Raising a lower bound a few operators at a time: 6 electrons in 6 orbitals of the triplet [CH]C(=O)S with its C1–C2 bond stretched to 2.15 Å

The triplet C₂H₂OS (SMILES [CH]C(=O)S, with its heavy atoms numbered from the left), with its C1–C2 bond stretched from 1.38 to 2.15 Å. Bond lengths in Å: C2–O 1.22. We keep 6 electrons in 6 localized ROHF/6-31G orbitals of the triplet, and freeze the other 32. Filled in the mean field: 1 = σ(C1–C2), 2 = π(C2–O). Half filled: 3 = sp(C1), 4 = p(C1). Empty: 5 = σ*(C1–C2), 6 = π*(C2–O).

Let a_p and b_p remove an up and a down electron from orbital p, and E_pq = a_p†a_q + b_p†b_q. Then H = Σ h_pq E_pq + ½ Σ (pq|rs) (E_pq E_rs − δ_qr E_ps) is defined by these rounded integrals, with h_pq = h_qp and (pq|rs) = (qp|rs) = (rs|pq). Any others are set to zero. That can drop small repulsion integrals, apart from their mean field, which we add to h. With that and the rounding, this H is only a model of the active space. Energies are in millihartree.
h11 = −2402, h22 = −2119, h33 = −2091, h44 = −2048, h55 = −2072, h66 = −1838, h13 = −39, h15 = −65, h24 = −21, h26 = −74, h35 = −73, h46 = −11
(11|11) = 505, (11|22) = 292, (11|33) = 397, (11|44) = 405, (11|55) = 480, (11|66) = 355, (22|22) = 588, (22|33) = 202, (22|44) = 190, (22|55) = 320, (22|66) = 510, (33|33) = 555, (33|44) = 492, (33|55) = 411, (33|66) = 230, (44|44) = 571, (44|55) = 420, (44|66) = 216, (55|55) = 502, (55|66) = 374, (66|66) = 537
(12|12) = 8, (13|13) = 49, (14|14) = 33, (15|15) = 130, (16|16) = 19, (25|25) = 8, (26|26) = 155, (34|34) = 42, (35|35) = 52, (45|45) = 22, (56|56) = 20
(11|15) = 15, (11|24) = 10, (11|26) = 68, (11|35) = 30, (22|13) = −42, (22|15) = −75, (22|24) = −21, (22|26) = −101, (22|35) = 57, (22|46) = 27, (33|13) = 70, (33|15) = 88, (33|24) = 10, (33|26) = 26, (33|35) = −54, (33|46) = −29, (44|13) = 53, (44|15) = 117, (44|24) = 12, (44|26) = 25, (44|35) = −51, (44|46) = −37, (55|13) = −14, (55|15) = 16, (55|26) = 54, (55|35) = 11, (55|46) = −10, (66|13) = −52, (66|15) = −102, (66|24) = −9, (66|26) = 14, (66|35) = 67, (66|46) = 23
(12|16) = 11, (12|56) = −11, (13|15) = 49, (13|26) = −12, (13|35) = −13, (13|46) = −10, (14|34) = 21, (14|45) = 21, (15|26) = −30, (15|35) = −47, (15|46) = −18, (16|25) = −10, (16|36) = −8, (16|56) = −18, (24|26) = 15, (25|56) = 9, (26|35) = 9, (35|46) = 11, (36|56) = 9

E₀ is the lowest energy of this finite-basis H for 6 electrons with total spin 1. ⟨H⟩ is linear in the moments γ_pq = ⟨E_pq⟩ and Γ(pq|rs) = ⟨E_pq E_rs⟩ − δ_qr γ_ps, the spin-free one- and two-electron reduced density matrices (RDMs). As H is real, we can take the state to be real, with γ_pq = γ_qp and Γ(pq|rs) = Γ(rs|pq) = Γ(qp|sr). Minimizing ⟨H⟩ over all values of the moments that meet a chosen set of necessary conditions is a semidefinite program, and gives a lower bound (the variational 2-RDM method, or bootstrap).

Our operators are the excitations E_pq, the triplet excitations M_pq = √6 b_p†a_q, the singlet pairs S_pq = b_q a_p + b_p a_q, the triplet pairs T_pq = √6 a_q a_p, the hole pairs S† and T†, and c_p = √2 a_p and c†. The square roots only clear fractions. Averaging a state over all directions of its spin leaves γ and Γ unchanged, so we always do so, for trial states too. Then γ and Γ determine the averages of our operators' products. Normal ordering gives
⟨E_pq†E_rs⟩ = δ_pr γ_qs + Γ(qp|rs)
⟨M_pq†M_rs⟩ = 3δ_pr γ_qs − Γ(qp|rs) − 2Γ(qs|rp)
⟨S_pq†S_rs⟩ = Γ(pr|qs) + Γ(ps|qr)
For holes, add 2δ_pq w_rs + 2δ_rs w_pq − δ_ps w_rq − δ_rq w_ps to each Γ(pq|rs), where w = δ − γ.

The N-representability conditions that we impose are:
- Sum rules, two for the number of electrons and one for the total spin: Σ γ_pp = 6, Σ_r Γ(pq|rr) = 5γ_pq and Σ Γ(pq|qp) = −10.
- Box bounds: 0 ≤ γ_pp ≤ 2, 0 ≤ Γ(pp|qq) ≤ 4, and any other γ is within ±1 and Γ within ±2.
- ⟨A†A⟩ ≥ 0 for each single operator A above.
- The square O†O has ⟨O†O⟩ ≥ 0 for every real combination O of the operators in a chosen basis, so that their moment matrix ⟨A†B⟩ is positive semidefinite. It has a block for each type of operator, and the constant 1 counts as type E. Complete blocks give the P (S, T), Q (S†, T†) and G (E, M) conditions.

This H is small enough to diagonalize, so we do that first. To make a trial state, we take the main kets of the exact lowest state, and optimize and round their amplitudes. This trial state, which we don't normalize, gives an upper bound. In its kets, pq creates the singlet pair a_p†b_q† + a_q†b_p†, pp creates a_p†b_p†, and a lone p creates a_p†.
ψ = 100|11 22 3 4⟩ − 19|11 66 3 4⟩ − 17|22 55 3 4⟩ − 8|22 33 4 5⟩ − 8|22 55 1 4⟩ − 7|14 22 3 5⟩ + 4|11 22 4 5⟩ + 4|11 26 3 4⟩ − 3|12 56 3 4⟩ − 3|15 22 3 4⟩ + 3|55 66 3 4⟩ + 2|11 44 3 6⟩ + 2|33 66 4 5⟩ + 2|55 66 1 4⟩ + |14 66 3 5⟩ + |15 22 3 6⟩ − |26 55 3 4⟩
Its energy is U ≈ −8243.233, and its correlation energy, counted from its first ket, is 63. The orbitals hold 1.92, 1.92, 1.00, 1.00, 0.09 and 0.08 electrons, each rounded separately. By the gap we mean U minus the lower bound, and by a gain or loss a rise or fall of the lower bound. We also solve with complete blocks beforehand, and use that bound and E₀ to judge our progress and decide when to stop.

We start from 61 operators, and add 6 by a quick search that, after each solve, takes the candidate with the highest estimated gain per operator. That gives this basis:
Complete blocks: c, c†
Block E: 1, E11, E13, E14, E15, E22, E24, E26, E33, E34, E35, E43, E44, E46, E51, E55, E62, E64, E66
Block M: M11, M15, M22, M26, M33, M34, M43, M44, M51, M55, M62, M66
Block S: S11, S15, S22, S26, S33, S34, S44, S55, S66
Block S†: S11†, S15†, S22†, S26†, S33†, S34†, S44†, S55†, S66†
Block T: T15, T26, T34
Block T†: T15†, T26†, T34†
The bound is then −8459.1.

At each step we look for single operators or small groups that would rule out the current minimizer, and shortlist them, mainly by cheap estimates that use ψ. We try each candidate by solving again, and keep the one that raises the bound most per operator. Those that we show or work through are picked afterwards: the winner, and a sample that favours large gains and violations. Choices are made before rounding, and ties or very near ties are broken arbitrarily. Gains, losses and computed bounds follow from the rounded gaps, so a very small gain or loss shows as zero. Moments, matrix entries, weights and other diagnostics are each rounded from unrounded values, so they can disagree in the last digits, or show as zero when small. Numbers are computed in floating point unless they are called proved. Proved bounds are rounded outwards, and the windows between them come from the printed numbers, as do percentages. By the minimizer we mean the optimal moments, taken near their analytic centre if they aren't unique.

In tables, O combines the new operators, and perhaps some already in the basis, so that its square has a negative average at the minimizer.

Steps 1 to 3, showing only what we keep:
step | gap | add | O | ⟨O†O⟩ | in ψ | gain
1 | 215.9 | M13 | M13 + M66 | −8.1 | 0.16 | 39.7
2 | 176.2 | M35 | M35 − M66 | −7.8 | 0.16 | 39.3
3 | 136.9 | S35 | S35 + S66 | −7.8 | 0.17 | 36.9

The dual solution is a certificate: it writes ⟨H⟩ as the bound plus nonnegative terms, such as weighted squares. A term's slack is its value in ψ, so the slacks add up to the gap and show where the bound, or ψ, falls short. In a tight certificate, an operator's square can therefore have a large weight only if the operator nearly annihilates ψ. A certificate's split into squares isn't unique, so squares that we quote in different places can come from different splits.

Step 4. The gap is 100.0. We try 30 candidates, and show 9.
Slack in each block or other part of the certificate, leaving out any that rounds to zero: box bounds 32, single operators 2, E 38, M 25, S 2, S† 1.
Terms with most slack, taking at most one from each block: 16(2 − Γ(16|36)) has 32; the square of E66 + 0.87 E22 + 0.76 E11 − 3.28 + … with weight 127 has 19; the square of M15 + 0.47 M55 − 0.47 M44 + 0.38 M11 + … with weight 25 has 16.
(a) The minimizer has Γ(16|36) = 2 (0.00 in ψ; coefficient −16 in ⟨H⟩, counting every term with this moment), Γ(11|33) = 1.82, Γ(13|31) = −0.86 and Γ(66|66) = 0.08. For O = S66 − 0.9 S13,
⟨O†O⟩ = 2Γ(66|66) + 0.81[Γ(11|33) + Γ(13|31)] − 3.6Γ(16|36) = 0.16 + 0.78 − 7.20 = −6.26, against 0.91 in ψ.
Adding S13 gains 33.3.
(b) The minimizer has Γ(25|36) = 0.33 (0.00 in ψ; coefficient 0 in ⟨H⟩) and Γ(15|35) = 0.30 (0.08 in ψ; coefficient −94 in ⟨H⟩). For A = M26, B = M15 and C = M53,
⟨A†A⟩ = 3γ66 − 2Γ(22|66) − Γ(26|62) = 0.33
⟨A†B⟩ = −2Γ(12|65) − Γ(15|62) = −0.20, ⟨B†B⟩ = 3γ55 − 2Γ(11|55) − Γ(15|51) = 0.51
⟨A†C⟩ = −2Γ(25|36) − Γ(26|35) = −0.77, ⟨B†C⟩ = −3Γ(15|35) = −0.91, ⟨C†C⟩ = 3γ33 − 2Γ(33|55) − Γ(35|53) = 2.81
So O = A + 0.9B + 0.5C has ⟨O†O⟩ = −0.50, against 0.80 in ψ.
Adding M53 gains 2.8.
(c) The minimizer has γ33 = 1.04, γ66 = 0.15, Γ(16|61) = −0.06 and Γ(36|63) = −0.15. For O = E16 − 0.8 E63,
⟨O†O⟩ = [γ66 + Γ(16|61)] + 0.64[γ33 + Γ(36|63)] − 1.6Γ(16|36) = 0.09 + 0.57 − 3.20 = −2.54, against 0.62 in ψ.
Adding E16 and E63 gains 26.7, though neither helps alone.
Gains from other candidates: M36 and M61 → 25.0; M42 → 4.8; S46 → 2.7; S13† → 30.8; T14† and T16† → 0.0; T24† → 3.5.
We keep S13, which takes a singlet pair from σ(C1–C2) and sp(C1).

Step 5. The gap is 66.7. We try 29 candidates, and show 9.
Slack by part: single operators 2, E 35, M 23, S 5, S† 2.
Terms with most slack: the square of E66 + 0.83 E22 + 0.74 E11 − 3.17 + … with weight 108 has 17; the square of M15 − 0.48 M44 + 0.48 M55 + 0.41 M11 + … with weight 24 has 15.
(a) The minimizer has Γ(13|15) = −0.38 (−0.08 in ψ; coefficient 98 in ⟨H⟩) and Γ(14|45) = −0.44 (−0.12 in ψ; coefficient 42 in ⟨H⟩). For A = M15, B = M31 and C = M44,
⟨A†A⟩ = 3γ55 − 2Γ(11|55) − Γ(15|51) = 0.51
⟨A†B⟩ = −3Γ(13|15) = 1.13, ⟨B†B⟩ = 3γ11 − 2Γ(11|33) − Γ(13|31) = 2.65
⟨A†C⟩ = −2Γ(14|45) − Γ(15|44) = 0.89, ⟨B†C⟩ = −Γ(13|44) − 2Γ(14|43) = −0.02, ⟨C†C⟩ = 3γ44 − 3Γ(44|44) = 2.83
So O = A − 0.4B − 0.3C has ⟨O†O⟩ = −0.25, against 0.62 in ψ.
Adding M31 gains 8.0.
(b) The minimizer has Γ(13|15) = −0.38 (−0.08 in ψ; coefficient 98 in ⟨H⟩), Γ(15|51) = −0.12 (−0.02 in ψ; coefficient 130 in ⟨H⟩), γ11 = 1.79, γ55 = 0.21, Γ(13|31) = −0.86, Γ(13|51) = 0.04 and Γ(15|15) = −0.31. For O = E15 + 0.4 E31 + 0.2 E51,
⟨O†O⟩ = [γ55 + Γ(15|51)] + 0.16[γ11 + Γ(13|31)] + 0.04[γ11 + Γ(15|51)] + 0.8Γ(13|15) + 0.4Γ(15|15) + 0.16Γ(13|51) = 0.090 + 0.149 + 0.067 − 0.304 − 0.124 + 0.006 = −0.116, against 0.11 in ψ.
Adding E31 gains 7.7.
(c) The minimizer has Γ(24|26) = −0.60 (−0.02 in ψ; coefficient 30 in ⟨H⟩), γ22 = 1.86, γ66 = 0.15, Γ(24|42) = −0.74 and Γ(26|62) = −0.06. For O = E26 + 0.5 E42,
⟨O†O⟩ = [γ66 + Γ(26|62)] + 0.25[γ22 + Γ(24|42)] + Γ(24|26) = 0.09 + 0.28 − 0.60 = −0.23, against 0.30 in ψ.
Adding E42 gains 8.8.
Gains from other candidates: E54 → 5.3; M12 and M23 → 1.1; M21 and M32 → 0.9; M53 → 0.8; S13† → 4.3; S35† → 5.7.
We keep E42, which moves an electron from π(C2–O) to p(C1).

Step 6. The gap is 57.9. We try 30 candidates, and show 10.
The off-diagonal moments that lower the minimizer's energy most, relative to ψ, are Γ(13|15) = −0.39 (−0.08 in ψ; coefficient 98 in ⟨H⟩), Γ(33|46) = 0.31 (0.00 in ψ; coefficient −58 in ⟨H⟩), Γ(35|44) = 0.13 (−0.03 in ψ; coefficient −102 in ⟨H⟩) and Γ(14|45) = −0.45 (−0.12 in ψ; coefficient 42 in ⟨H⟩).
The minimizer has γ66 = 0.15 (0.08 in ψ) and Γ(26|62) = −0.04 (0.00 in ψ; coefficient 155 in ⟨H⟩). For A = S26†, B = S33†, C = S46† and D = S66†,
⟨A†A⟩ = 2 − γ22 − γ66 + Γ(22|66) + Γ(26|62) = 0.0254
⟨A†B⟩ = 2Γ(23|63) = 0.0418, ⟨B†B⟩ = 4 − 4γ33 + 2Γ(33|33) = 0.102
⟨A†C⟩ = −γ24 + Γ(24|66) + Γ(26|64) = −0.095, ⟨B†C⟩ = 2Γ(34|36) = 0, ⟨C†C⟩ = 2 − γ44 − γ66 + Γ(44|66) + Γ(46|64) = 1.19
⟨A†D⟩ = −2γ26 + 2Γ(26|66) = −0.162, ⟨B†D⟩ = 2Γ(36|36) = 0.01, ⟨C†D⟩ = −2γ46 + 2Γ(46|66) = −0.24, ⟨D†D⟩ = 4 − 4γ66 + 2Γ(66|66) = 3.59
So O = A − 0.4B + 0.1C + 0.05D has ⟨O†O⟩ = −0.0088, against 0.017 in ψ.
Adding S46† gains 0.0.
Other candidates:
add | O | ⟨O†O⟩ | in ψ | gain
E21, E65 | E21 − 0.6 E65 | −0.11 | 0.061 | 0.6
E31 | E15 − 0.7 E26 + 0.6 E31 | −0.21 | 0.38 | 8.2
E54 | E14 + 0.5 E54 | −0.20 | 0.17 | 5.1
M12, M23 | M12 − M23 | −3.7 | 0.35 | 1.1
M24 | M26 − 0.7 M24 − 0.2 M62 | −0.26 | 0.065 | 1.1
M31 | M15 − 0.4 M31 − 0.3 M44 | −0.32 | 0.62 | 8.4
S14, S45 | S45 + 0.5 S14 | −0.26 | 0.17 | 6.0
S46 | S66 − 0.6 S46 + 0.2 S22 | −0.14 | 0.015 | 1.3
S35† | S11† + 0.7 S35† | −0.29 | 0.37 | 5.8
We keep M31, which moves an electron from σ(C1–C2) to sp(C1) and flips its spin.

Step 7. The gap is 49.5. We try 29 candidates, and show 9.
Slack by part: single operators 2, E 24, M 17, S 4, S† 3.
The minimizer has Γ(46|66) = 0.123 (0.00 in ψ; coefficient 46 in ⟨H⟩), Γ(22|22) = 1.82, Γ(24|26) = −0.02, Γ(26|26) = −0.39, Γ(44|66) = 0.16, Γ(46|64) = 0.16 and Γ(66|66) = 0.095. For O = S66 − 0.6 S46 + 0.2 S22,
⟨O†O⟩ = 2Γ(66|66) + 0.36[Γ(44|66) + Γ(46|64)] + 0.08Γ(22|22) − 2.4Γ(46|66) + 0.8Γ(26|26) − 0.48Γ(24|26) = 0.190 + 0.115 + 0.146 − 0.295 − 0.312 + 0.010 = −0.146, against 0.015 in ψ.
Adding S46 gains 1.5.
Other candidates:
add | O | ⟨O†O⟩ | in ψ | gain
E12, E23 | E12 + E23 | −0.89 | 0.12 | 0.7
E16 | E16 − 0.9 E14 | −0.32 | 0.041 | 0.0
E53 | E44 − E46 − 0.4 E11 − 0.4 E53 + 0.1 E51 | −0.13 | 0.27 | 7.4
M12, M23 | M12 − M23 | −2.5 | 0.35 | 0.6
M24 | M26 − 0.7 M24 − 0.2 M62 | −0.26 | 0.065 | 1.2
S45 | S34 − S45 | −0.44 | 0.019 | 0.5
S13† | S13† + S22† | −1.7 | 0.18 | 3.1
S35† | S11† + 0.7 S26† + 0.5 S44† + 0.3 S35† + 0.2 S55† + 0.1 S66† | −0.057 | 0.045 | 0.8
We keep E53, which moves an electron from sp(C1) to σ*(C1–C2).

Step 8. The gap is 42.1. We try 30 candidates, and show 9.
Terms with most slack: the square of M15 + 0.48 M11 + 0.37 M55 − 0.35 M44 + … with weight 33 has 11; the square of E66 + 0.92 E22 + 0.65 E11 − 3.24 + … with weight 211 has 8.
Off the diagonal, the energy is lowered most by Γ(33|46) = 0.25 (0.00 in ψ; coefficient −58 in ⟨H⟩), Γ(14|45) = −0.43 (−0.12 in ψ; coefficient 42 in ⟨H⟩) and Γ(15|66) = 0.06 (0.00 in ψ; coefficient −204 in ⟨H⟩).
add | O | ⟨O†O⟩ | in ψ | gain
E12, E23 | E12 + E23 | −1.3 | 0.12 | 1.9
E31 | E26 − 0.3 E31 + 0.3 E46 + 0.2 E62 − 0.1 E33 | −0.054 | 0.093 | 5.0
E54 | E14 + 0.5 E54 | −0.15 | 0.17 | 3.7
M12, M23 | M12 − M23 | −3.7 | 0.35 | 1.7
M21, M32 | M21 − 0.6 M32 | −1.4 | 1.3 | 1.2
M46 | M46 + 0.6 M55 + 0.6 M66 | −0.53 | 0.12 | 1.5
S24 | S44 + 0.9 S26 + 0.7 S13 − 0.5 S35 + 0.3 S22 − 0.2 S24 | −0.038 | 1.0 | 0.0
S45 | S34 − S45 | −0.21 | 0.019 | 0.1
S13† | S13† + S22† | −2.6 | 0.18 | 3.6
We keep E31, which moves an electron from σ(C1–C2) to sp(C1).

Step 9. The gap is 37.1. We try 30 candidates, and show 8.
add | O | ⟨O†O⟩ | in ψ | gain
E54 | E14 + 0.5 E54 | −0.16 | 0.17 | 4.6
M12, M23 | M12 − M23 | −3.7 | 0.35 | 1.6
M21, M32 | M21 − 0.6 M32 | −1.4 | 1.3 | 1.0
M42 | M22 − 0.4 M13 − 0.2 M35 + 0.1 M42 | −0.021 | 0.073 | 0.0
S14, S45 | S45 + 0.4 S14 | −0.17 | 0.11 | 3.4
S13† | S13† + 0.9 S22† | −2.3 | 0.15 | 4.6
S35† | S22† − 0.5 S44† − 0.3 S11† − 0.3 S35† + 0.2 S66† | −0.068 | 0.071 | 0.7
S46† | S26† + 0.8 S11† + 0.7 S44† + 0.2 S46† + 0.2 S55† + 0.1 S66† | −0.045 | 0.086 | 0.0
We keep E54, which moves an electron from p(C1) to σ*(C1–C2). The new certificate has E54 in the square of E14 + 0.45 E43 + 0.37 E54 + …, with weight 38, and its cross terms with E54 supply 28 of the coefficient 42 of Γ(14|45) in ⟨H⟩.

Step 10. The gap is 32.5. We try 30 candidates, and show 8.
(a) The minimizer has Γ(34|45) = 0.14 (0.04 in ψ; coefficient 0 in ⟨H⟩), Γ(45|54) = −0.14 (−0.04 in ψ; coefficient 22 in ⟨H⟩), γ35 = 0.01 (−0.03 in ψ; coefficient −146 in ⟨H⟩), γ33 = 1.03, γ55 = 0.14 and Γ(34|43) = −0.93. For O = E45 − 0.7 E43,
⟨O†O⟩ = [γ55 + Γ(45|54)] + 0.49[γ33 + Γ(34|43)] − 1.4[γ35 + Γ(34|45)] = 0.000 + 0.049 − 0.210 = −0.161, against 0.024 in ψ.
Adding E45 gains 1.1.
(b) The minimizer has Γ(35|44) = 0.05 (−0.03 in ψ; coefficient −102 in ⟨H⟩), Γ(33|44) = 0.97 and Γ(44|55) = 0.19. For O = S34 − S45,
⟨O†O⟩ = [Γ(33|44) + Γ(34|43)] + [Γ(44|55) + Γ(45|54)] − 2[Γ(34|45) + Γ(35|44)] = 0.04 + 0.05 − 0.38 = −0.29, against 0.019 in ψ.
Adding S45 gains 1.3.
(c) The minimizer has Γ(12|32) = −0.83 (0.00 in ψ; coefficient 0 in ⟨H⟩), γ11 = 1.85, γ22 = 1.87, Γ(11|33) = 1.92, Γ(13|31) = −0.98 and Γ(22|22) = 1.84. For O = S13† + S22†,
⟨O†O⟩ = [2 − γ11 − γ33 + Γ(11|33) + Γ(13|31)] + [4 − 4γ22 + 2Γ(22|22)] + 4Γ(12|32) = 0.06 + 0.20 − 3.32 = −3.06, against 0.18 in ψ.
Adding S13† gains 3.9.
Gains from other candidates: E12 and E23 → 2.3; E21 and E32 → 1.6; M12 and M23 → 2.1; S46 → 1.0; S35† → 0.8.
We keep S13†, which puts a singlet pair into σ(C1–C2) and sp(C1). Since S13† puts an electron into the nearly full σ(C1–C2), it nearly annihilates ψ, and its square averages to only 0.037 there. The new certificate has S13† in the square of S15† + 0.92 S33† + 0.92 S13† + 0.63 S11† + …, with weight 14, and its cross terms with S13† supply 25 of the coefficient 60 of Γ(11|35) in ⟨H⟩.

Step 11. The gap is 28.55. We try 30 candidates, and show 10.
Terms with most slack: the square of E66 + 0.87 E22 + 0.78 E11 − 3.5 + … with weight 144 has 5; the square of M26 − 0.54 M15 + 0.51 M66 + 0.47 M22 + … with weight 21 has 3.8; the square of S66 + 0.31 S55 − 0.22 S15 + 0.22 S26 + … with weight 27 has 1.5.
Off the diagonal, the energy is lowered most by Γ(33|46) = 0.15 (0.00 in ψ; coefficient −58 in ⟨H⟩), Γ(14|45) = −0.30 (−0.12 in ψ; coefficient 42 in ⟨H⟩) and Γ(15|66) = 0.037 (0.005 in ψ; coefficient −204 in ⟨H⟩).
add | O | ⟨O†O⟩ | in ψ | gain
E45 | E45 − 0.8 E43 | −0.14 | 0.022 | 0.52
E56 | E14 + 0.4 E54 − 0.4 E56 | −0.022 | 0.11 | 0.00
M24 | M22 + 0.7 M24 | −0.17 | 0.073 | 0.40
M46 | M46 + 0.9 M55 | −0.36 | 0.16 | 0.81
M53 | M26 + 0.5 M15 + 0.3 M53 − 0.2 M62 | −0.15 | 0.23 | 0.98
S14, S45, S56 | S45 − S56 + 0.4 S14 | −0.57 | 0.11 | 1.56
S36 | S34 − S36 | −0.27 | 0.042 | 0.00
S45 | S34 − 0.9 S45 | −0.20 | 0.014 | 0.71
S24† | S22† − 0.9 S24† + 0.2 S66† | −0.25 | 0.030 | 1.62
T13† | T15† − 0.9 T26† + 0.3 T13† | −0.015 | 0.033 | 0.00
We keep S24†, which puts a singlet pair into π(C2–O) and p(C1). Since S24† puts an electron into the nearly full π(C2–O), it nearly annihilates ψ, and its square averages to only 0.038 there. The new certificate has S24† in the square of S26† − 0.6 S22† + 0.14 S24† − 0.08 S66†, with weight 55, and its cross terms with S24† supply −18 of the coefficient −42 of Γ(22|24) in ⟨H⟩.

Step 12. The gap is 26.93. We try 30 candidates, and show 7.
Slack by part: single operators 2.4, E 14.4, M 7.1, S 2.0, S† 1.0.
add | O | ⟨O†O⟩ | in ψ | gain
E45 | E45 − 0.8 E43 | −0.14 | 0.022 | 0.53
M46 | M46 + M55 | −0.39 | 0.17 | 0.37
M53 | M26 + 0.5 M15 + 0.3 M53 − 0.1 M62 | −0.18 | 0.26 | 1.07
S24 | S55 + 0.7 S33 + 0.3 S24 + 0.2 S11 − 0.2 S13 | −0.035 | 0.10 | 0.08
S45 | S34 − 0.9 S45 | −0.20 | 0.014 | 0.73
S12†, S23†, S56† | S12† + S23† − 0.4 S56† | −0.33 | 0.25 | 0.62
S14†, S45† | S14† + 0.3 S45† | −0.057 | 0.061 | 1.05
We keep M53, which moves an electron from sp(C1) to σ*(C1–C2) and flips its spin.

Step 13. The gap is 25.86. We try 29 candidates, and show 9.
(a) The minimizer has Γ(35|46) = −0.064 (0.00 in ψ; coefficient 22 in ⟨H⟩), Γ(33|44) = 0.97, Γ(34|43) = −0.95, Γ(36|45) = 0, Γ(55|66) = 0.01 and Γ(56|65) = 0.01. For O = S34 + S56,
⟨O†O⟩ = [Γ(33|44) + Γ(34|43)] + [Γ(55|66) + Γ(56|65)] + 2[Γ(35|46) + Γ(36|45)] = 0.020 + 0.020 − 0.128 = −0.088, against 0.021 in ψ.
Adding S56 gains 0.00.
(b) The minimizer has Γ(34|45) = 0.11 (0.04 in ψ; coefficient 0 in ⟨H⟩), Γ(35|44) = 0.02 (−0.03 in ψ; coefficient −102 in ⟨H⟩), Γ(45|54) = −0.14 (−0.04 in ψ; coefficient 22 in ⟨H⟩) and Γ(44|55) = 0.18. For O = S34 − 0.9 S45,
⟨O†O⟩ = [Γ(33|44) + Γ(34|43)] + 0.81[Γ(44|55) + Γ(45|54)] − 1.8[Γ(34|45) + Γ(35|44)] = 0.020 + 0.032 − 0.234 = −0.182, against 0.014 in ψ.
Adding S45 gains 0.92.
Gains from other candidates: E36 → 0.00; E45 → 0.52; M24 → 0.01; M64 → 0.40; S12† and S56† → 0.24; S14† and S45† → 1.24; S46† → 0.74.
We keep S45, which takes a singlet pair from p(C1) and σ*(C1–C2).

Step 14. The gap is 24.94. We try 29 candidates, and show 8.
(a) The minimizer has Γ(45|54) = −0.13 (−0.04 in ψ; coefficient 22 in ⟨H⟩). For A = E45, B = E34 and C = E43,
⟨A†A⟩ = γ55 + Γ(45|54) = 0
⟨A†B⟩ = Γ(34|54) = 0.003, ⟨B†B⟩ = γ44 + Γ(34|43) = 0.002
⟨A†C⟩ = γ35 + Γ(34|45) = −0.016, ⟨B†C⟩ = Γ(34|34) = 0.006, ⟨C†C⟩ = γ33 + Γ(34|43) = 0.045
So O = A − 0.6B + 0.4C has ⟨O†O⟩ = −0.011, against 0.065 in ψ.
Adding E45 gains 0.10.
(b) The minimizer has Γ(44|46) = 0.077 (0.00 in ψ; coefficient −74 in ⟨H⟩), Γ(44|44) = 0.008, Γ(44|66) = 0.12 and Γ(46|64) = 0.12. For O = S44 − 0.5 S46,
⟨O†O⟩ = 2Γ(44|44) + 0.25[Γ(44|66) + Γ(46|64)] − 2Γ(44|46) = 0.016 + 0.060 − 0.154 = −0.078, against 0.0041 in ψ.
Adding S46 gains 0.93.
(c) The minimizer has Γ(16|25) = 0.21 (0.06 in ψ; coefficient −20 in ⟨H⟩) and Γ(15|46) = 0.15 (0.02 in ψ; coefficient −36 in ⟨H⟩). For A = S56, B = S12 and C = S14,
⟨A†A⟩ = Γ(55|66) + Γ(56|65) = 0.013
⟨A†B⟩ = Γ(15|26) + Γ(16|25) = 0.32, ⟨B†B⟩ = Γ(11|22) + Γ(12|21) = 1.80
⟨A†C⟩ = Γ(15|46) + Γ(16|45) = 0.15, ⟨B†C⟩ = Γ(11|24) + Γ(12|41) = 0.02, ⟨C†C⟩ = Γ(11|44) + Γ(14|41) = 0.87
So O = A − 0.2B − 0.2C has ⟨O†O⟩ = −0.067, against 0.074 in ψ.
Adding S12, S14 and S56 gains 1.10, and separately they gain 0.00, 0.58 and 0.00.
Gains from other candidates: M46 → 0.31; M64 → 0.33; S14 → 0.58; S56 → 0.00; S14† and S45† → 1.08.
We keep S46, which takes a singlet pair from p(C1) and π*(C2–O).

Step 15. The gap is 24.01. We try 29 candidates, and show 6.
add | O | ⟨O†O⟩ | in ψ | gain
E45 | E45 + 0.6 E43 | −0.016 | 0.070 | 0.21
M64 | M66 − 0.2 M64 − 0.1 M33 + 0.1 M44 | −0.071 | 0.18 | 0.33
S14 | S45 + 0.3 S14 | −0.068 | 0.064 | 0.94
S16 | S45 + 0.7 S16 | −0.054 | 0.077 | 0.00
S56 | S45 − S56 | −0.31 | 0.056 | 0.00
T14†, T16† | T14† + 0.8 T16† | −0.24 | 0.27 | 0.00
We keep S14, which takes a singlet pair from σ(C1–C2) and p(C1).

Steps 16 and 17, showing only what we keep:
step | gap | add | O | ⟨O†O⟩ | in ψ | gain
16 | 23.07 | S46† | S22† + 0.6 S13† + 0.3 S46† + 0.2 S66† | −0.069 | 0.080 | 0.78
17 | 22.29 | S14†, S45† | S14† + 0.3 S45† | −0.049 | 0.061 | 1.04

At step 17 we also tried adding many operators at once and pruning them, but got no better small group. With 18 operators added, the bound is −8264.48 and the gap is 21.25. We stop here to keep the program small.

Gains from completing one block: E → 2.87; M → 2.91; S → 1.34; S† → 1.18; T → 0.00; T† → 0.00.
Completing every block, which gives all of P, Q and G, would leave a gap of 12.94. Adding the T1 and T2 conditions as well, ⟨O†O + OO†⟩ ≥ 0 for every cubic O, would leave 3.04.

To see which of the first 16 choices still matter, we take each out of the final basis in turn:
operators | gain when added | loss if removed now
M13 | 39.7 | 4.88
M35 | 39.3 | 4.49
S35 | 36.9 | 35.9
S13 | 33.3 | 2.71
E42 | 8.8 | 1.10
M31 | 8.4 | 1.91
E53 | 7.4 | 6.24
E31 | 5.0 | 5.33
E54 | 4.6 | 0.09
S13† | 3.9 | 3.93
S24† | 1.62 | 1.75
M53 | 1.07 | 0.91
S45 | 0.92 | 2.15
S46 | 0.93 | 0.75
S14 | 0.94 | 1.39
S46† | 0.78 | 0.87

The sum-of-squares certificate for the conditions that we chose, rounded to rational numbers and verified in exact arithmetic, proves E₀ ≥ −8264.49. These are some of its main squares:
weight | operator | slack
306 | E66 + 0.97 E22 − 0.49 E15 − 2.9 + … | 2.5
100 | E26 + 0.2 E62 − 0.13 E22 + 0.09 E11 + … | 0.9
96 | E11 + 0.85 E55 + 0.43 E35 − 1.93 + … | 1.9
51 | M26 + 0.39 M66 + 0.36 M22 − 0.18 M62 + … | 2.1
37 | M15 + 0.27 M13 − 0.23 M11 − 0.2 M51 + … | 1.6
34 | S66 − 0.27 S15 + 0.2 S22 + 0.14 S55 + … | 1.3
The sum E22 + E66 counts the electrons in π(C2–O) and π*(C2–O) together, and that number fluctuates much less than its parts: its variance is 0.0005 in ψ, against 0.14 for E66 alone.
To see why E26 and E62 go together, note that E26|11 66 3 4⟩ = E62|11 22 3 4⟩. These kets have amplitudes −19 and 100 in ψ, so they cancel in E26 + 0.19 E62. Its square averages to 0.0088 in ψ, against 0.078 for E26 alone.
The sum E11 + E55 counts the electrons in σ(C1–C2) and σ*(C1–C2) together, and that number fluctuates much less than its parts: its variance is 0.014 in ψ, against 0.14 for E11 alone.

With the trial state, we have proved −8264.49 ≤ E₀ ≤ −8243.23, a window of 21.26, or 34% of ψ's correlation energy. Our earlier diagonalization gave E₀ ≈ −8245.05, so the lower bound is off by 19.44 and the upper by 1.82.